Handy–Bessis bounds for the double well 2x⁶ − 0.5x⁴ − 0.5x²

A particle on the whole line has H = ½p² + V, with V = 2x⁶ − 0.5x⁴ − 0.5x² and ħ = m = 1. V has local minima of −0.152 at x ≈ ±0.620; a local maximum of 0 at x = 0. Bound the lowest level, E₀.

Bounds, including derived ones, are rounded outwards (lower ones down, upper ones up). Widths come from the printed numbers.

The lowest state has no node, so μₜ = ∫xᵗψ dx are the moments of a positive measure. For a test function h, (H − E)h = R with
  R = −0.5h″ + (2x⁶ − 0.5x⁴ − 0.5x² − E)h.
At E = E₀, ∫Rψ dx = 0. Taking h = xᵗ for even t gives
  2μₜ₊₆ − 0.5μₜ₊₄ − 0.5μₜ₊₂ − Eμₜ − 0.5t(t − 1)μₜ₋₂ = 0
With μ₀ = 1, in terms of E, μ₂ and μ₄,
  μ₆ = 0.5E + 0.25μ₂ + 0.25μ₄
  μ₈ = (8 + 2E + μ₂ + 8Eμ₂ + 5μ₄)/16
  μ₁₀ = (8 + 10E + 197μ₂ + 8Eμ₂ + 9μ₄ + 32Eμ₄)/64
  μ₁₂ = (40 + 18E + 64E² + 201μ₂ + 72Eμ₂ + 1949μ₄ + 64Eμ₄)/256
  μ₁₄ = (72 + 7482E + 128E² + 4573μ₂ + 136Eμ₂ + 256E²μ₂ + 5569μ₄ + 352Eμ₄)/1024

Their Hankel matrix must be positive. For instance,
  μ₂μ₆ − μ₄² = 0.5Eμ₂ + 0.25μ₂² + 0.25μ₂μ₄ − μ₄² ≥ 0
  μ₄μ₈ − μ₆² = (−4E² − 4Eμ₂ + 8μ₄ − 2Eμ₄ − μ₂² − μ₂μ₄ + 8Eμ₂μ₄ + 4μ₄²)/16 ≥ 0
Where that fails, some h has R > 0, which the integral above forbids at E₀. At E = 0.2,
  h = x⁴ − 7x² + 14
  h″ = 12x² − 14
  R = 2x¹⁰ − 14.5x⁸ + 31x⁶ − 3.7x⁴ − 11.6x² + 4.2
R is positive, with minimum 0.49 at x ≈ ±0.687. As h > 0 too, the local energy E + R/h exceeds E, and E₀ > 0.2 (Barta).
At E = 1,
  h = x⁶ − 10x⁴ + 40x² − 42
  h″ = 30x⁴ − 120x² + 80
  R = 2x¹² − 20.5x¹⁰ + 84.5x⁸ − 100x⁶ − 4x⁴ + 41x² + 2
R is positive, with minimum 2.0 at x = 0. Here h changes sign at x ≈ ±1.25. Kept only where h < 0, so that hR < 0, the test function is a trial state of energy below E, so E₀ < 1.
The table has the best bounds found as more moments are used, each with an exactly checked h. Diagonalization guides the search for E. The interval's width is relative to the first excitation energy, E₁ − E₀ ≈ 1.97.

moments up to | largest parity block | E₀ | width | seconds
x⁶ | 2 | ≥ −0.16 | — | 0.02
x⁸ | 3 | ≥ −0.16 | — | 0.02
x¹⁰ | 3 | ≥ 0.33 | — | 0.02
x¹² | 4 | [0.51, 0.88] | 0.19 | 0.02
x¹⁴ | 4 | [0.51, 0.664] | 0.078 | 0.02
x¹⁶ | 5 | [0.578, 0.663] | 0.043 | 0.03
x²⁰ | 6 | [0.613, 0.6274] | 0.0073 | 0.03
x²⁴ | 7 | [0.62465, 0.6273] | 0.0013 | 0.03
x²⁸ | 8 | [0.62492, 0.62528] | 1.8×10⁻⁴ | 0.04
x³² | 9 | [0.625116, 0.625152] | 1.8×10⁻⁵ | 0.06
x⁴⁰ | 11 | [0.6251392, 0.62514034] | 5.8×10⁻⁷ | 0.07

Any positive factor may multiply both the measure and the test function, which changes the recursion. With moments up to x¹⁴, and factors scaled to the diagonalized state's size:

factor | E₀ | width
exp(−0.4x²) | [0.56, 0.70] | 0.071
exp(−x²) | [0.611, 0.73] | 0.060
exp(−3x²) | [0.599, 0.73] | 0.066
exp(−0.3x⁴) | [0.606, 0.68] | 0.038
exp(−x⁴) | ≤ 0.643 | —
exp(−2x⁴) | ≤ 0.78 | —

With the factor exp(−0.3x⁴),
  R = −0.5h″ + 1.2x³h′ + (1.28x⁶ − 0.5x⁴ + 1.3x² − E)h
  1.28μₜ₊₆ − 0.5μₜ₊₄ + 0.1(12t + 13)μₜ₊₂ − Eμₜ − 0.5t(t − 1)μₜ₋₂ = 0
At E = 0.6,
  h = x⁸ − 5x⁶ + 13x⁴ − 36x² + 59.8
  h′ = 8x⁷ − 30x⁵ + 52x³ − 72x
  h″ = 56x⁶ − 150x⁴ + 156x² − 72
  R = 1.28x¹⁴ − 6.9x¹² + 30.04x¹⁰ − 95.68x⁸ + 148.844x⁶ − 95.9x⁴ + 21.34x² + 0.12
R is positive, with minimum 0.12 at x = 0. Also h > 0, so E₀ > 0.6.
At E = 0.633,
  h = x¹⁰ − 7x⁸ + 19x⁶ − 33.5x⁴ + 80x² − 127.8
  h′ = 10x⁹ − 56x⁷ + 114x⁵ − 134x³ + 160x
  h″ = 90x⁸ − 392x⁶ + 570x⁴ − 402x² + 160
  R = 1.28x¹⁶ − 9.46x¹⁴ + 41.12x¹² − 129.313x¹⁰ + 240.081x⁸ − 223.961x⁶ + 96.1055x⁴ − 15.78x² + 0.8974
R is positive, with minimum 0.042 at x ≈ ±0.365. Here h changes sign at x ≈ ±1.73, so E₀ < 0.633.

moments up to | E₀ with this factor | width | seconds
x⁶ | ≥ −0.01 | — | 0.01
x⁸ | [−0.01, 0.98] | 0.50 | 0.02
x¹⁰ | [0.53, 0.98] | 0.23 | 0.02
x¹² | [0.53, 0.68] | 0.076 | 0.02
x¹⁴ | [0.606, 0.68] | 0.038 | 0.02
x¹⁶ | [0.606, 0.631] | 0.013 | 0.02
x²⁰ | [0.6236, 0.62560] | 0.0010 | 0.03
x²⁴ | [0.62499, 0.625184] | 9.8×10⁻⁵ | 0.04
x²⁸ | [0.625127, 0.6251435] | 8.4×10⁻⁶ | 0.05
x³² | [0.6251389, 0.62514029] | 7.1×10⁻⁷ | 0.05
x⁴⁰ | [0.62513997, 0.62513999] | 1.0×10⁻⁸ | 0.08

E₀ is concave in the coefficient of x² in V, with slope ⟨x²⟩. The same method gives E₀ ≥ 0.5748175 at −0.7 and E₀ ≥ 0.6740518 at −0.3. The chords to E₀ ≤ 0.62513999 at −0.5 put ⟨x²⟩ in [0.2445, 0.2517], and diagonalization gives 0.2480.

Perturbation theory about the oscillator 2x², whose lowest state is exp(−x²), multiplies that state by 1 + h₁ + h₂ + …, with
  h₁ = (3x² − 3x⁴ − 2x⁶)/12
  h₂ = (74565x² + 50670x⁴ + 22800x⁶ + 11280x⁸ + 6144x¹⁰ + 1280x¹²)/92160
Its partial sums, of the terms as rounded, compare with the best bounds on E₀ as follows.

order | energy term | sum | (sum − nearer bound)/(E₁ − E₀)
0 and 1 | 0.75 | 0.750 | 0.063
2 | −1657/2048 ≈ −0.809 | −0.059 | −0.35
3 | ≈ 9.924 | 9.865 | 4.7
4 | ≈ −224.195 | −214.330 | −110

Let E* be the lowest level for odd states. With test functions x exp(−0.3x⁴) h,
  R = −0.5h″ + (1.2x³ − x⁻¹)h′ + (1.28x⁶ − 0.5x⁴ + 2.5x² − E)h
  1.28μₜ₊₆ − 0.5μₜ₊₄ + 0.1(12t + 25)μₜ₊₂ − Eμₜ − 0.5t(t + 1)μₜ₋₂ = 0
  μ₆ = (50E − 125μ₂ + 25μ₄)/64
  μ₈ = (9600 + 1250E − 3125μ₂ + 3200Eμ₂ − 15055μ₄)/4096
  μ₁₀ = (240000 − 1136750E + 4889875μ₂ + 80000Eμ₂ − 960375μ₄ + 204800Eμ₄)/262144
At E = 2.5,
  h = x⁸ − 6x⁶ + 18x⁴ − 38.6x² + 46
  h′ = 8x⁷ − 36x⁵ + 72x³ − 77.2x
  h″ = 56x⁶ − 180x⁴ + 216x² − 77.2
  R = 1.28x¹⁴ − 8.18x¹² + 38.14x¹⁰ − 119.108x⁸ + 188.58x⁶ − 131.14x⁴ + 31.5x² + 0.8
R is positive, with minimum 0.23 at x ≈ ±0.832. Also h > 0, so E* > 2.5.
At E = 2.74,
  h = x⁶ − 8x⁴ + 28x² − 38
  h′ = 6x⁵ − 32x³ + 56x
  h″ = 30x⁴ − 96x² + 56
  R = 1.28x¹² − 10.74x¹⁰ + 49.54x⁸ − 123.78x⁶ + 157.12x⁴ − 91.72x² + 20.12
R is positive, with minimum 0.56 at x ≈ ±0.781. Here h changes sign at x ≈ ±1.69, so E* < 2.74.
Moments up to x⁴⁰ put E* in [2.59248470, 2.59248474], and E* − E₀ in [1.96734471, 1.96734477].